Ground state of 33 particles with the image-screened repulsion 1/r − 1/√(r² + 1) in a 2D harmonic trap

33 identical classical particles move in 2 dimensions, each with the energy U = ρ²/2 at distance ρ from the centre. Each of the 528 pairs adds v = 1/r − 1/√(r² + 1), with r the straight-line distance. Enclose the lowest energy E₀ over all configurations.

Bounds are rounded outwards (lower ones down, upper ones up). Gaps come from the printed bounds.

The tangent in r² at r = 2.08 gives v ≥ 0.11188 − 0.014889r² (rounded outwards). As Σ_pairs r² ≤ 33 Σρ², each particle is left with U − 0.491337ρ² ≥ 0, and E₀ ≥ 59.0. A regular 33-gon at ρ = 2.13 has the distances 0.405, 0.806, 1.2, 1.583, 1.952, 2.303, 2.633, 2.94, 3.219, 3.47, 3.689, 3.875, 4.026, 4.14, 4.217, 4.255. Unrounded, they give v = 1.543, 0.4619, 0.1931, 0.09759, 0.05635, 0.03592, 0.02474, 0.01812, 0.01398, 0.01127, 0.009440, 0.008186, 0.007326, 0.006753, 0.006400, 0.006233, with U = 2.26845, so E₀ ≤ 157.4.

The best of 600 numerical descents (one mirror line), with its particles grouped by ρ, and with distances and energies from the unrounded positions:
particles | ρ | azimuths φ (°) | nearest r | ΣU | Σv within
1 | 0.008 | 180 | 0.789 | 3×10⁻⁵ | 0
6 | 0.8 to 0.81 | 0 58 118 180 242 302 | 0.78 to 0.79 | 1.923 | 3.918
11 | 1.44 to 1.6 | 18 49 84 116 148 180 212 244 276 311 342 | 0.78 to 0.84 | 12.748 | 6.221
15 | 2.29 to 2.42 | 0 24 48 72 96 120 143 167 193 217 240 264 288 312 336 | 0.85 to 0.96 | 41.247 | 6.275
Pairs between rows add 2.809 (1 with 2), 1.195 (1 with 3), 0.514 (1 with 4), 10.716 (2 with 3), 3.832 (2 with 4), 13.100 (3 with 4). The total, verified and rounded up, gives E₀ ≤ 104.50.

Let K(x, x′) = Σ_m K_m(ρ, ρ′) cos m(φ − φ′). If each K_m is a positive semidefinite form in a few functions of ρ, then Σ_ij K, with i = j included, is a sum of squares. Subtracting it and sharing the one-body terms among the pairs gives E₀ ≥ 528 min [v − 2K(x, x′) + W(x) + W(x′)] with W = [U − K(x, x)]/32. With functions adapted to the trial configuration above, a semidefinite program picks K at sampled positions, and the minimum is then bounded rigorously on small cells, and far out by the growth of U. Its dual, the relaxed optimum, is a pair distribution that no configuration need have. The table gives its (uncertified) particle count and mean ρ in zones cut midway between the rows above. Gaps are relative to 33a|v′(a)| = 28.7, with a = 0.842 the median nearest distance.
functions for m = 0, 1, … | relaxed optimum | lower bound | gap | seconds
4 2 2 1 1 1 | 3.08 at 0.28, 2.37 at 0.69, 21.37 at 1.55, 6.18 at 2.38 | 85.4 | 67% | 6.2
5 3 3 3 2 2 1 1 1 | 0.87 at 0.36, 5.88 at 0.74, 8.9 at 1.38, 17.35 at 2.17 | 96.65 | 27% | 7.8
7 5 5 4 4 3 3 2 2 2 1 1 1 | 0.73 at 0.23, 5.07 at 0.72, 11.87 at 1.44, 15.33 at 2.3 | 102.97 | 5.3% | 10
9 7 7 6 6 6 5 5 4 4 3 3 3 2 2 2 1 1 1 | 1 at 0.02, 6.23 at 0.82, 11.08 at 1.54, 14.69 at 2.35 | 104.24 | 0.91% | 40
11 9 9 8 8 8 7 7 6 6 5 5 4 4 4 3 3 3 2 2 2 1 1 1 1 | 1.01 at 0.02, 5.98 at 0.81, 11.37 at 1.54, 14.64 at 2.35 | 104.28 | 0.77% | 88

A harmonic costs nothing on a thin ring where its own sum vanishes. On the trial's largest row, the unrounded angles give Σ_ij cos m(φ − φ′) = 0.003, 0.002, 0.004, 0.05, 0.03, 0.02, 0.002, 0.003, 0.05, 0.11, 0.35, 0.04, 0.07, 0.42 for m = 1 to 14. Of the best kernel's gap of 0.22 (with shares from unrounded values), 14% is the trial's Σ_ij K, led by m = 15 (3%) and m = 11 (3%). Passing from sampled positions to whole cells loses 65%, and the rest is pairs above the minimum.

The number n of particles with ρ < 1.9375 is 18 in the trial and 18.36 in the best kernel's relaxed optimum. Once n is fixed, pairs with two, one or no particles there can have separate minima. For n = 18 a new kernel gives 153 × 0.19685 + 270 × 0.19777 + 105 × 0.19817 ≥ 104.32. One more kernel is made for n = 0 to 17 together and one for n = 19 to 33 together (239 s in all), and each n takes the best bound from any kernel, the earlier ones included:
n | E, at least
0 to 14 | 104.55
15 | 104.49
16 | 104.42
17 | 104.36
18 | 104.32
19 | 104.33
20 | 104.36
21 | 104.39
22 | 104.42
23 | 104.46
24 | 104.49
25 to 33 | 104.52
Bounds above 104.50 rule out all but n = 15 to 24 for a ground state. In all, 104.32 ≤ E₀ ≤ 104.50, a gap of 0.63% against the tangent's 159%.